When does the finite-range well r⁴(1 − r) first bind in the s wave? Pointwise and averaged bounds

Take H = −∇² − g v(r) (ħ = 1, mass ½) in the continuum in three dimensions, with v(r) = r⁴(1 − r) for r < 1 and v = 0 beyond. Bound states with ℓ = 0 appear at g = g₁, g₂, …. Write the radial function at zero energy as f, and bound g₁ by iterating from f₀ = 1 − r/2. Compare the start 1 − r²/3, and the case of ℓ = 1.

Bounds are rounded outwards (lower ones down, upper ones up), and Temple's parameter ρ is rounded down. Errors and gaps come from the printed numbers.

Let h = Gf be the bounded solution of −h″ − 2h′/r = v f on r ≤ 1 with h′(1) = −h(1), which joins on to the radial function 1/r outside. G has a positive kernel and eigenvalues 1/gⱼ, so g₁ lies between the extremes of f/Gf for any positive f (Collatz–Wielandt). Put fₙ₊₁ = Gfₙ.

v f₀ = r⁴ − 3r⁵/2 + r⁶/2
f₁ = 5/336 − r⁶/42 + 3r⁷/112 − r⁸/144
f₀/f₁ has an interior minimum just above 45.6 at r ≈ 0.88, and has its maximum 1/(5/336) = 336/5 = 67.2 at r = 0.
v f₁ = 5r⁴/336 − 5r⁵/336 − r¹⁰/42 + 17r¹¹/336 − 17r¹²/504 + r¹³/144
f₂ = 869/2751840 − 5r⁶/14112 + 5r⁷/18816 + r¹²/6552 − 17r¹³/61152 + 17r¹⁴/105840 − r¹⁵/34560
f₁/f₂ has its minimum (11/1008)/(5141/22014720) = 240240/5141 ≈ 46.730 at r = 1, and has its maximum (5/336)/(869/2751840) = 40950/869 ≈ 47.123 at r = 0.

G is symmetric, so aᵢ₊ⱼ = ∫₀¹ r² v fᵢ fⱼ dr depends only on i + j, and each aₖ/aₖ₊₁ is a Rayleigh quotient above g₁.
a₀ = 1/7 − 1/4 + 5/36 − 1/40 = 17/2520 ≈ 0.006746032
a₁ = 5/2352 − 5/1792 + 5/6048 − 1/546 + 1/224 − 17/4320 + 1/672 − 1/4896 = 53831/374250240 ≈ 0.0001438369, a₀/a₁ = 2524704/53831 ≈ 46.90056
a₂ ≈ 3.0716161×10⁻⁶, a₁/a₂ ≈ 46.82776
a₃ ≈ 6.5598874×10⁻⁸, a₂/a₃ ≈ 46.82422
a₄ ≈ 1.4009661×10⁻⁹, a₃/a₄ ≈ 46.82403

Temple's inequality needs a number ρ ≤ g₂. Here Tr G = ∫₀¹ r v dr = 1/42 ≈ 0.023810, so g₁ ≤ a₁/a₂ ≤ 46.83 gives g₂ ≥ 1/(1/42 − 1/46.83) ≥ 407. With ρ = 407, g₁ ≥ (ρaₖ₊₁ − aₖ)/(ρaₖ₊₂ − aₖ₊₁) if the numerator is positive, and k = 0 gives about 0.05179559/0.001106311. The row for fₙ gives the extremes of fₙ₋₁/fₙ, and then Temple's lower and Rayleigh's upper bound from the unrounded moments up to a₂ₙ, each pair with its relative gap.

iterate | least ratio | greatest | gap/g₁ | Temple | Rayleigh | gap/g₁
f₁ | 45.6 | 67.2 | 46% | 46.8182 | 46.8278 | 0.021%
f₂ | 46.730 | 47.13 | 0.85% | 46.824000 | 46.824027 | 0.000058%

A validated node count gives 46.82401429 < g₁ < 46.82401430, and g₂ ≈ 808.1. Measured from the middle of that interval, the last step divided the least ratio's error by 13 and Rayleigh's by 300.

Starting instead from f₀ = 1 − r²/3:
v f₀ = r⁴ − r⁵ − r⁶/3 + r⁷/3
f₁ = 29/1512 − r⁶/42 + r⁷/56 + r⁸/216 − r⁹/270
f₀/f₁ has an interior minimum just above 46.36 at r ≈ 0.78, and has its maximum 1/(29/1512) = 1512/29 ≈ 52.138 at r = 0.
v f₁ = 29r⁴/1512 − 29r⁵/1512 − r¹⁰/42 + r¹¹/24 − 5r¹²/378 − r¹³/120 + r¹⁴/270
f₂ = 16873/41277600 − 29r⁶/63504 + 29r⁷/84672 + r¹²/6552 − r¹³/4368 + r¹⁴/15876 + r¹⁵/28800 − r¹⁶/73440
f₁/f₂ has an interior minimum just above 46.804 at r ≈ 0.87, and has its maximum (29/1512)/(16873/41277600) = 791700/16873 ≈ 46.921 at r = 0.
a₀ = 1/7 − 1/8 − 2/27 + 1/15 + 1/99 − 1/108 = 313/27720 ≈ 0.01129149
a₁ ≈ 0.0002410992, a₀/a₁ ≈ 46.83336
a₂ ≈ 5.149013×10⁻⁶, a₁/a₂ ≈ 46.82435
So a₁/a₂ gives g₁ ≤ 46.82436, an error of 0.00074% instead of 0.0081%, and f₁/f₂ lies between 46.804 and 46.922, a gap of 0.25% instead of 0.85%.

For ℓ = 1, the radial function is r f, −h″ − 4h′/r = v f with h′(1) = −3h(1), and aᵢ₊ⱼ = ∫₀¹ r⁴ v fᵢ fⱼ dr. From f₀ = 1 − 3r/4:
v f₀ = r⁴ − 7r⁵/4 + 3r⁶/4
f₁ = 1/288 − r⁶/54 + r⁷/40 − 3r⁸/352
f₀/f₁ has an interior minimum just above 164.2 at r ≈ 0.77, and has its maximum 1/(1/288) = 288 at r = 0.
v f₁ = r⁴/288 − r⁵/288 − r¹⁰/54 + 47r¹¹/1080 − 59r¹²/1760 + 3r¹³/352
f₂ = 197/9729720 − r⁶/15552 + r⁷/20160 + r¹²/9720 − 47r¹³/224640 + 59r¹⁴/418880 − r¹⁵/31680
f₁/f₂ has an interior minimum just above 168.26 at r ≈ 0.81, and has its maximum (1/288)/(197/9729720) = 135135/788 ≈ 171.49 at r = 0.
a₀ = 1/9 − 1/4 + 3/16 − 3/64 = 1/576 ≈ 0.001736111
a₁ = 1/2592 − 7/11520 + 1/4224 − 1/810 + 31/8640 − 131/33660 + 79/42240 − 9/26752 = 947/92093760 ≈ 0.00001028300, a₀/a₁ = 159885/947 ≈ 168.8332
a₂ ≈ 6.0982872×10⁻⁸, a₁/a₂ ≈ 168.6211
a₃ ≈ 3.6169127×10⁻¹⁰, a₂/a₃ ≈ 168.6048
a₄ ≈ 2.1452227×10⁻¹², a₃/a₄ ≈ 168.6031
Tr G = 1/126 ≈ 0.0079365 and g₁ ≤ a₁/a₂ ≤ 168.7 allow ρ = 497. Temple's quotient at f₂ is about (1.1877769×10⁻⁷)/(7.0448441×10⁻¹⁰), so the moments give 168.60229 ≤ g₁ ≤ 168.60314, while f₁/f₂ lies between 168.26 and 171.5. These gaps are 0.00050% and 1.9% of the node count's g₁ ≈ 168.603.